Three proposed lower bounds for masses 1, 1 and 4 and charges −1, −1 and 3

In the 3D continuum (ħ = 1), three particles with masses 1, 1 and 4 and charges −1, −1 and 3 have
H = p₁²/2 + p₂²/2 + p₃²/8 + 1/r₁₂ − 3/r₁₃ − 3/r₂₃.
E is the bottom of the spectrum at zero total momentum, with no exchange symmetry imposed.
Test these claims.
(a) Give each attracted particle half of p₃²/8, for reduced masses 8/9 and 8/9, and drop the repulsion: E ≥ −(8/9)·3²/2 − (8/9)·3²/2.
(b) With reduced masses the bare state is exp(−2.4r₁₃ − 2.4r₂₃), where ⟨r₁₂⟩ = 175/192. Bazley's projection gives E ≥ −7.2 + min(1/(175/192), 2.7).
(c) Particle 1 has at least −3.6, and screens particle 2's attraction from 3 to 2, so E ≥ −3.6 − 0.8·2²/2.

Final and intermediate bounds are rounded outwards (lower ones down, upper ones up) unless marked otherwise, with their coefficients rounded in the safe direction. Gaps come from the printed bounds.

1. A trial state. Any state's mean energy bounds E from above. Put r₁₂ = x + y, r₁₃ = x + z, r₂₃ = y + z, with volume r₁₂r₁₃r₂₃ dx dy dz. For the weight exp(−αx − βy − γz), let Π = αβγ. In units of 1/Π³, the overlap (the integral of 1) is 2(α + β + γ)(αβ + αγ + βγ) − 4Π, and the integral of 1/r₁₂ is 2α²β² + (α + β + γ)Π. By parts, ψ = e^(−F) has ⟨p²⟩ = ⟨∇²F⟩/2. Between two exponentials with exponents a, b and a′, b′ at a particle, its p² gives (a + b)(a′ + b′) − (ab′ + a′b)(1 − cos θ), with θ the angle there, and the integral of 1 − cos θ₁ is 4α²(β + γ). Take ψ = φ + χ, with φ = exp(−2r₁₃ − 3r₂₃) and χ = exp(−3r₁₃ − 2r₂₃).
φ² has (α, β, γ) = (4, 6, 10), Π = 240 and overlap 2·20·124 − 4·240 = 4000. 1/r₁₂ gives 2·24² + 4800 = 5952, 1/r₁₃ gives 2·40² + 4800 = 8000 and 1/r₂₃ gives 2·60² + 4800 = 12000.
Then p₁² gives 2·8000 = 16000, p₂² gives 3·12000 = 36000 and p₃² gives 2·8000 + 3·12000 = 52000. The kinetic energy is (1/2)·16000 + (1/2)·36000 + (1/8)·52000 = 32500 and the net attraction is −5952 + 3·8000 + 3·12000 = 54048.
φχ has (α, β, γ) = (5, 5, 10), Π = 250 and overlap 2·20·125 − 4·250 = 4000. 1/r₁₂ gives 2·25² + 5000 = 6250, 1/r₁₃ gives 2·50² + 5000 = 10000 and 1/r₂₃ gives 2·50² + 5000 = 10000. The three 1 − cos θ give 1500, 1500 and 4000.
Then p₁² gives 6·4000 = 24000, p₂² gives 6·4000 = 24000 and p₃² gives 25·4000 − 13·4000 = 48000. The kinetic energy is (1/2)·24000 + (1/2)·24000 + (1/8)·48000 = 30000 and the net attraction is −6250 + 3·10000 + 3·10000 = 53750.
χ² mirrors φ², so φχ counts with the relative weight (24/25)³ = 0.884736. The sums are about 7538.94 for the norm, 59042.1 for the kinetic energy and 101603 for the attraction.
Multiplying the exponents by λ gives ⟨H⟩ ≤ 7.8317λ² − 13.477λ. At λ ≈ 0.8604, E ≤ −13.477²/(4·7.8317) ≤ −5.797.

2. A bound that holds. Dropping p₃²/8 leaves the masses 1 and 1 around a fixed centre. Without 1/r₁₂ the ground state is exp(−3r₁₃ − 3r₂₃), at −9/2 − 9/2 = −9, and the next level is 27/8 higher. The bare ground state has ⟨r₁₂⟩ = 35/(16·3) = 35/48, so by Cauchy–Schwarz 1/r₁₂ is at least 1/(35/48) times its projector. That lifts this one state and leaves the next level where it is.
E ≥ −9 + min(1/(35/48), 27/8) = −267/35 ≥ −7.629.

3. The claims.
(a) comes to −8, and is sound. The two atoms don't commute, but a sum of operators is at least the sum of their minima.
(b) comes to about −6.103, which the bounds here don't decide. The argument fails. That state isn't an eigenfunction without repulsion. The term (1/4)p₁·p₂ takes both signs, and a correlated state can make it negative.
(c) comes to −5.2, and is false: the trial state lies at least 0.597 below it. By Newton's theorem 1/r₂₃ is the most that a spherical cloud can repel, so this is an upper bound.

Result: −7.629 ≤ E ≤ −5.797. Relative to the trial state's total binding, 5.797, the gaps are 31.6% (Bazley) and 38.0% (claim (a)).